Beyond T2 with three-electron density matrices: carbon monosulfide (CS), (8e, 7o)

The bond length is set to 1.54 Å. H is the Coulomb Hamiltonian of 8 electrons in the 7 natural orbitals of a ¹A₁ CASSCF/cc-pVDZ solution, with 7 inner orbitals (5 a₁, 1 b₁, 1 b₂) kept full. This finite model is defined by its integrals in double precision, and its lower bounds say nothing about the continuum.

Orbitals (C2v labels; main atomic weights):
1 (a₁): σ; C 2s 62%, S 3p 36%
2 (a₁): σ; C 2p 61%, S 3p 22%
3 (b₁), 4 (b₂): π; S 3p 70%, C 2p 29%
5 (b₁), 6 (b₂): π*; C 2p 69%, S 3p 30%
7 (a₁): σ*; S 3p 36%, C 2p 31%

The determinant Φ with occupations |2222000⟩ lies at −435.3256 hartree. E is H's lowest singlet eigenvalue, in millihartree (mEh) from there, and −E will be called the correlation energy. How much of the gap that the two-electron conditions leave do the four three-electron conditions close, and which of them matter?

Energy bounds are rounded outwards (lower ones down, upper ones up). The gaps and percentages that follow come from the printed numbers, except the last sentence's shares, which are rounded to add up to 100%.

⟨H⟩ is linear in the one- and two-electron density matrices (the moments), so its minimum under conditions that every state obeys is a lower bound, here certified in interval arithmetic. The minimizing moments are called the optimum. With annihilators a, occupations n = a†a and their total N, ⟨B†B⟩ ≥ 0 for any linear combination B of monomials aa (D), a†a† (Q) or a†a (G). For aaa (T1) or a†aa (T2), the three-electron terms cancel in ⟨B†B + BB†⟩ ≥ 0. The moments are spin-invariant, and obey the sum rules ⟨X(N − 8)⟩ = ⟨XS_z⟩ = 0 for X = 1 or a†a.

Full CI (142 ¹A₁ functions) gives a state Ψ with the leading weights |2222000⟩ 0.919, |2211110⟩ 0.018, |2202200⟩ 0.012, |2220020⟩ 0.012, |2112101⟩ 0.0063, |2121011⟩ 0.0063. Ψ proves E ≤ −105.1008 and is numerically exact, so a lower bound's gap to that is its own slack. With two-electron moments alone:
conditions | E ≥ | gap | gap over −E | seconds
DQG | −113.45 | 8.3492 | 7.9% | 0.1
DQG+T1 | −109.80 | 4.6992 | 4.5% | 0.2
DQG+T1+T2 | −105.707 | 0.6062 | 0.58% | 0.9

T1 and T2 each ask only that a sum of two squares be positive. With three-electron moments as further unknowns, each square can be held positive alone: ⟨B†B⟩ ≥ 0 for B of type aaa (D3) and a†a†a† (Q3), which add up to T1, and a†aa (E3) and a†a†a (F3), which add up to T2. The sum rules, now also with X = a†a†aa, tie the 56 electron triples to the 28 pairs. The unknowns grow from 209 to 2,027, and the new conditions are matrices of these sizes, by spatial symmetry.
operators | a₁ | a₂ | b₁ | b₂
D3, Q3, spin 1/2 | 32 | 24 | 28 | 28
D3, Q3, spin 3/2 | 7 | 12 | 8 | 8
E3, F3, spin 1/2 | 99 | 72 | 86 | 86
E3, F3, spin 3/2 | 39 | 36 | 36 | 36

Each line below adds some of them to DQG+T1+T2. An eigenvalue is the least value of a condition's mean square over B with coefficients of norm 1, and the last column has those below −10⁻⁵ of the conditions left out, at the optimum found. That optimum is uncertified. Its three-electron moments do not enter ⟨H⟩ and need not be unique, so one violated inequality can sometimes be mended at no cost, even where the whole condition cannot.
added | E ≥ | gap over −E | share of the DQG+T1+T2 gap closed | seconds | eigenvalues
D3 and Q3 | −105.707 | 0.58% | 0% | 9.6 | E3 −0.0074, F3 −0.0080
E3 | −105.351 | 0.24% | 59% | 11 | Q3 −0.0011, F3 −0.0018
F3 | −105.1744 | 0.070% | 88% | 11 | D3 −0.00011, Q3 −0.00002, E3 −0.00047
E3 and F3 | −105.1386 | 0.036% | 94% | 13 | Q3 −0.00002
all four | −105.1365 | 0.034% | 94% | 13 | –

With D3 and Q3, the optimum violates F3, for example on orbitals 3, 4 [π] and 7 [σ*]. For B = a†₃↑a†₄↑a₇↓, B†B = (1−n₃↑)(1−n₄↑)n₇↓ = n₇↓ − n₃↑n₇↓ − n₄↑n₇↓ + n₃↑n₄↑n₇↓ has the mean 0.0005 in Ψ, but −0.0006 in that optimum. T2 lets this pass, because the optimum's ⟨BB†⟩ is about 0.94, which makes up for it. Imposing this inequality alone gains next to nothing.

With E3, the optimum violates F3, for example on orbitals 1, 2 [σ] and 3 [π]. Take B₁ = a†₁↑a†₃↑a₁↓ and B₂ = a†₁↑a†₂↑a₃↓.
rounded mean of | Ψ | optimum
B₁†B₁ = (1−n₁↑)n₁↓(1−n₃↑) = n₁↓ − n₁↑n₁↓ − n₁↓n₃↑ + n₁↑n₁↓n₃↑ | 0.00048 | 0.00041
B₂†B₂ = (1−n₁↑)(1−n₂↑)n₃↓ | 0.00015 | 0.00006
B₁†B₂ = (1−n₁↑)a†₁↓a†₂↑a₃↓a₃↑ | 0.00002 | −0.00033
In the last column the cross term's size exceeds the Cauchy–Schwarz limit √(0.00041×0.00006) = 0.00016. For B = B₁ + B₂, ⟨B†B⟩ = 0.00041 + 0.00006 − 2×0.00033 = −0.00019, against 0.00067 in Ψ. T2 lets this pass, because the optimum's ⟨BB†⟩ is about 0.036, which makes up for it. Imposing this 2×2 block alone gains next to nothing.

The optima can be compared with Ψ. In this selection, n with no arrow counts both spins, and S is an orbital's spin.
rounded mean of | Ψ | all four | DQG+T1+T2 | DQG
n₁ | 1.976 | 1.976 | 1.975 | 1.971
n₂ | 1.971 | 1.971 | 1.970 | 1.962
n₃, n₄ | 1.942 | 1.942 | 1.941 | 1.932
n₅, n₆ | 0.070 | 0.070 | 0.072 | 0.085
n₇ | 0.028 | 0.029 | 0.029 | 0.034
a†₅↑a†₅↓a₃↓a₃↑ | −0.112 | −0.112 | −0.113 | −0.125
a†₅↑a†₅↓a₁↓a₁↑ | −0.055 | −0.055 | −0.056 | −0.067
a†₇↑a†₇↓a₂↓a₂↑ | −0.047 | −0.047 | −0.048 | −0.049
S₃·S₅ | −0.019 | −0.019 | −0.018 | −0.015
S₂·S₇ | −0.010 | −0.010 | −0.010 | −0.011

So −105.1365 ≤ E ≤ −105.1008. The three-electron conditions divide the gap by about 0.6062/0.0357 = 17, for 14 times the run time. What is left is the sum of the certificate's squares in Ψ. In the one found, before rounding, F3 holds 72%, E3 holds 20% and Q3 holds 8%.